Building the Kantorovich potential of four electrons on 11 sites of a body-centred cubic lattice

A finite lattice model has four electrons, at most one per site. With coordinates in units of 1/√3, the sites are A (3,1,0), B (2,0,1), C (0,2,1), D (2,2,1), E (1,1,2), F (3,1,2), G (1,3,2), H (0,2,3), J (2,2,3), K (1,1,4), L (1,3,4). The Coulomb pair energy 36/r is rounded to w = 36, 31, 22, 19, 18, 14, 14, 13 at squared distances r² = 1, 4/3, 8/3, 11/3, 4, 19/3, 20/3, 8. The mean occupations are ρ = A 0.4, B 0.25, C 0.45, D 0.2, E 0.25, F 0.3, G 0.55, H 0.55, J 0.35, K 0.5, L 0.2. A plan is a mixture of configurations (lists of occupied sites) with these means, and V is the least mean repulsion of any plan. No quantum state with these occupations has less.

The pair energies are
   B  C  D  E  F  G  H  J  K  L
A 36 19 36 22 31 18 14 19 14 13
B    22 31 36 36 19 18 22 19 14
C       31 36 19 36 31 22 19 19
D          36 36 36 22 31 19 19
E             31 31 36 36 31 22
F                22 19 36 22 18
G                   36 36 22 31
H                      31 36 36
J                         36 36
K                            31

Given any potential u on the sites, call a configuration's repulsion minus its sum of u its net energy. If c is the lowest of the 330 net energies, averaging gives V ≥ c + Σ u_i ρ_i. Start from the Fermi–Amaldi potential, 3/4 of Σ_{j≠i} w_ij ρ_j, rounded: u = A 55, B 68, C 69, D 84, E 90, F 71, G 74, H 74, J 83, K 66, L 73. The lowest is BDHL, with c = 140 − 68 − 84 − 74 − 73 = −159, so V ≥ −159 + 288.7 = 129.7.

If every lowest configuration has at most k electrons in a set S, but ρ(S) > k, raising u on S by δ gains δ(ρ(S) − k), until a fuller configuration ties. Each step scans many sets for an S with a large gain. It lists the configurations that are lowest, then one that ties with them soonest and its present net energy.
1. S = GHK has ρ = 1.6 but gets 1 from BDHL. AEGK has 2 there, at 138 − 55 − 90 − 74 − 66 = −147, so δ = 12. Now u = (55, 68, 69, 84, 90, 71, 86, 86, 83, 78, 73), c = −171, V ≥ 136.9.
2. S = CEFHJ has ρ = 1.9 but gets 1 from AEGK, BDHK, BDHL. BDHJ has 2 there, at 155 − 68 − 84 − 86 − 83 = −166, so δ = 5. Now u = (55, 68, 74, 84, 95, 76, 86, 91, 88, 78, 73), c = −176, V ≥ 141.4.
3. S = ACFGHJL has ρ = 2.8 but gets at most 2 from AEGK, BDHJ, BDHK, BDHL, EFGK. BCHJ has 3 there, at 146 − 68 − 74 − 91 − 88 = −175, so δ = 1. Now u = (56, 68, 75, 84, 95, 77, 87, 92, 89, 78, 74), c = −178, V ≥ 142.2.
4. S = ACDFGHJKL has ρ = 3.5 but gets 3 from AEGK, BCHJ, BDHJ, BDHL, EFGK, EFGL. CFGK has 4 there, at 140 − 75 − 77 − 87 − 78 = −177, so δ = 1. Now u = (57, 68, 76, 85, 95, 78, 88, 93, 90, 79, 75), c = −181, V ≥ 142.7.
5. S = ACDGHJKL has ρ = 3.2 but gets at most 3 from AEGK, BCHJ, BDHJ, BDHL, CFGK, DFHK, DFHL, EFGK, EFGL, FGHK. ACHJ has 4 there, at 136 − 57 − 76 − 93 − 90 = −180, so δ = 1. Now u = (58, 68, 77, 86, 95, 78, 89, 94, 91, 80, 76), c = −184, V ≥ 142.9.
6. S = CDEGHJKL has ρ = 3.05 but gets 3 from ACHJ, AEGK, BCHJ, BDHJ, BDHL, CFGK, DFHK, DFHL, FGHK. CDKL has 4 there, at 138 − 77 − 86 − 80 − 76 = −181, so δ = 3. Now u = (58, 68, 80, 89, 98, 78, 92, 97, 94, 83, 79), c = −193, V ≥ 143.05.
7. S = GJL has ρ = 1.1 but gets at most 1 from ACHJ, AEGK, BCHJ, BDHJ, BDHL, CDKL, CFGK, DFHK, DFHL, FGHK. EFGL has 2 there, at 155 − 98 − 78 − 92 − 79 = −192, so δ = 1. Now u = (58, 68, 80, 89, 98, 78, 93, 97, 95, 83, 80), c = −194, V ≥ 143.15.

No set is short now, yet the lowest configurations still can't be mixed into ρ. Maximizing over all potentials at once, a linear program, gives u = (57, 67, 80, 89, 96.5, 75.5, 96, 97, 95.5, 82, 80.5), c = −193.5 and V ≥ 143.3. Its lowest configurations do yield a plan, which attains that bound:
probability | configuration | repulsion | sum of u
0.2 | ACHJ | 19 + 14 + 19 + 31 + 22 + 31 = 136 | 329.5
0.2 | AEGK | 22 + 18 + 14 + 31 + 31 + 22 = 138 | 331.5
0.15 | CFGK | 19 + 36 + 19 + 22 + 22 + 22 = 140 | 333.5
0.1 | BDHL | 31 + 18 + 14 + 22 + 19 + 36 = 140 | 333.5
0.1 | FGHK | 22 + 19 + 22 + 36 + 22 + 36 = 157 | 350.5
0.05 | BCHJ | 22 + 18 + 22 + 31 + 22 + 31 = 146 | 339.5
0.05 | BDHJ | 31 + 18 + 22 + 22 + 31 + 31 = 155 | 348.5
0.05 | BGHJ | 19 + 18 + 22 + 36 + 36 + 31 = 162 | 355.5
0.05 | CDKL | 31 + 19 + 19 + 19 + 19 + 31 = 138 | 331.5
0.05 | EFGL | 31 + 31 + 22 + 22 + 18 + 31 = 155 | 348.5
Hence V = 0.2·136 + 0.2·138 + 0.15·140 + 0.1·140 + 0.1·157 + 0.05·146 + 0.05·155 + 0.05·162 + 0.05·138 + 0.05·155 = 143.3, which is 49.35 below the mean field, Σ_{i<j} w_ij ρ_i ρ_j ≈ 192.65. Relative to that 49.35, the gap was 28% initially, 3.9% after step 2, 1.2% after step 4, 0.51% after step 6 and 0.30% after step 7.

Since c doesn't depend on ρ, the same u is a tangent bound for every other density:
charge moved | tangent bound | exact | an optimal plan
0.05 from E to C | 143.3 − 0.05·16.5 = 142.475 | 142.475 | 0.225 ACHJ + 0.2 CFGK + 0.175 AEGK + 0.125 BDHL + 0.075 BGHJ + 0.075 FGHK + 0.05 CDKL + 0.025 BCHJ + 0.025 BDHJ + 0.025 EFGL
0.3 from G to F | 143.3 − 0.3·20.5 = 137.15 | 142.35 | 0.15 AFGK + 0.15 BCHJ + 0.15 CFKL + 0.1 ACHJ + 0.1 AEFH + 0.1 BDHJ + 0.1 DFHK + 0.05 AEGK + 0.05 CEFL + 0.05 EFGK
0.4 from H to J | 143.3 − 0.4·1.5 = 142.7 | 147.75 | 0.15 ACJK + 0.15 AEGJ + 0.15 BDHJ + 0.15 CFGK + 0.1 AGJK + 0.1 EFGL + 0.05 BCJL + 0.05 BGJK + 0.05 CDJK + 0.05 CFJL
0.5 from K to L | 143.3 − 0.5·1.5 = 142.55 | 144.3 | 0.2 AEGL + 0.15 ACHJ + 0.15 BDHL + 0.15 CFGL + 0.1 BGHJ + 0.1 CFHL + 0.05 AGHJ + 0.05 CDJL + 0.05 EFGL